Landau levels with both Rashba and Dresselhaus coupling

An electron in the continuum plane has H = ½π² + 0.2(σ_xπ_y − σ_yπ_x) + 0.8(σ_xπ_x − σ_yπ_y) − 0.25σ_z, with π = p + ½(−y, x) for a field B = 1, Pauli matrices σ and ħ = m = e = 1. With n the Landau index, the parity (−1)ⁿσ_z is conserved. Enclose E, the second Landau level of parity −1.

Bounds, including intermediate ones, are rounded outwards (lower ones down, upper ones up). Relative gaps and percentages come from the printed numbers.

The state (n, σ_z) has energy (n + ½) − 0.25σ_z. The Rashba term joins (n, ↑) to (n + 1, ↓), with the squared element 2·1·0.2²(n + 1) = 0.08(n + 1). The Dresselhaus term joins (n, ↓) to (n + 1, ↑), with 1.28(n + 1). The sector is a chain with energies aᵢ and bonds bᵢ from i to i + 1:
i | n, spin | aᵢ | bᵢ²
0 | 0, ↓ | 0.75 | 1.28
1 | 1, ↑ | 1.25 | 0.16
2 | 2, ↓ | 2.75 | 3.84
3 | 3, ↑ | 3.25 | 0.32
4 | 4, ↓ | 4.75 | 6.4
5 | 5, ↑ | 5.25 | 0.48
6 | 6, ↓ | 6.75 | 8.96
7 | 7, ↑ | 7.25 | 0.64
8 | 8, ↓ | 8.75 | 11.52
9 | 9, ↑ | 9.25 | 0.8

Cutting the chain gives upper bounds. For lower bounds, Cauchy–Schwarz trades each bond b of the tail for shifts −w and −b²/w of its two sites. If the tail then stays above ε, there are at most as many levels below ε as negative pivots dᵢ = aᵢ − ε − bᵢ²/dᵢ₊₁.

Keep 4 sites, with w alternating between 0.15 and 1.6 from b₃ on. Site 4 becomes 4.75 − 1.6 − 0.32/0.15 ≥ 1.016, and site 5 becomes 5.25 − 0.15 − 6.4/1.6 ≥ 1.100. Every two sites these rise by 0.93 and 0.40. At ε = 0.944:
  d₃ = 2.306 − 0.15 ≈ 2.156
  d₂ = 1.806 − 3.84/2.156 ≈ 0.02492
  d₁ = 0.306 − 0.16/0.02492 ≈ −6.11
  d₀ = −0.194 + 1.28/6.11 ≈ 0.015
With one negative pivot, E ≥ 0.944. The plain cut at ε = 1.008 has
  d₃ = 2.242
  d₂ = 1.742 − 3.84/2.242 ≈ 0.02924
  d₁ = 0.242 − 0.16/0.02924 ≈ −5.23
  d₀ = −0.258 + 1.28/5.23 ≈ −0.013
With two negative pivots, E ≤ 1.008.

Keep 8 sites, with w alternating between 0.11 and 1.5 from b₇ on. Site 8 becomes 8.75 − 1.5 − 0.64/0.11 ≥ 1.4318181, and site 9 becomes 9.25 − 0.11 − 11.52/1.5 ≥ 1.4600000. Every two sites these rise by 0.55 and 0.29. At ε = 0.9488407:
  d₇ = 6.3011593 − 0.11 ≈ 6.191159
  d₆ = 5.8011593 − 8.96/6.191159 ≈ 4.353934
  d₅ = 4.3011593 − 0.48/4.353934 ≈ 4.1909142
  d₄ = 3.8011593 − 6.4/4.1909142 ≈ 2.2740462
  d₃ = 2.3011593 − 0.32/2.2740462 ≈ 2.16044096
  d₂ = 1.8011593 − 3.84/2.16044096 ≈ 0.02374438
  d₁ = 0.3011593 − 0.16/0.02374438 ≈ −6.437277
  d₀ = −0.1988407 + 1.28/6.437277 ≈ 0.0000011
With one negative pivot, E ≥ 0.9488407. The plain cut at ε = 0.9488467 has
  d₇ = 6.3011533
  d₆ = 5.8011533 − 8.96/6.3011533 ≈ 4.3791914
  d₅ = 4.3011533 − 0.48/4.3791914 ≈ 4.19154402
  d₄ = 3.8011533 − 6.4/4.19154402 ≈ 2.27426966
  d₃ = 2.3011533 − 0.32/2.27426966 ≈ 2.160448789
  d₂ = 1.8011533 − 3.84/2.160448789 ≈ 0.023744819
  d₁ = 0.3011533 − 0.16/0.023744819 ≈ −6.437159
  d₀ = −0.1988467 + 1.28/6.437159 ≈ −0.0000012
With two negative pivots, E ≤ 0.9488467.

In exact arithmetic, with gaps relative to the cyclotron energy 1:
sites | first w | lower | upper | relative gap | seconds
2 | 0.51 | 0.6 | 2.2 | 1.6 | 0.03
3 | 1.8 | 0.9 | 2.1 | 1.2 | 0.03
4 | 0.15 | 0.944 | 1.008 | 0.064 | 0.03
5 | 1.6 | 0.946 | 0.973 | 0.027 | 0.03
6 | 0.12 | 0.9487 | 0.9499 | 0.0012 | 0.03
8 | 0.11 | 0.9488407 | 0.9488467 | 6.0e-6 | 0.03
10 | 0.098 | 0.948841306 | 0.948841321 | 1.5e-8 | 0.04

The eigenstate's weights on sites 0 to 7 are about 0.05674, 0.00175, 0.49743, 0.40924, 0.02532, 0.00923, 2.3e-4 and 5.4e-5 (uncertified). They give ⟨σ_z⟩ ≈ −0.159. Second-order perturbation theory from site 1 gives 1.25 + 1.28/0.5 − 0.16/1.5 ≈ 3.703, which is above the best upper bound by 275% of 1.

The first three levels of each parity:
parity | level | lower | upper
+1 | 1 | 0.07133 | 0.07134
+1 | 2 | 0.49695 | 0.49696
+1 | 3 | 1.65497 | 1.65498
−1 | 1 | −0.19432 | −0.19431
−1 | 2 | 0.94884 | 0.94885
−1 | 3 | 2.16543 | 2.16544
The ground level has parity −1, and the first gap lies between 0.26564 and 0.26566, against 0.5 without spin–orbit coupling.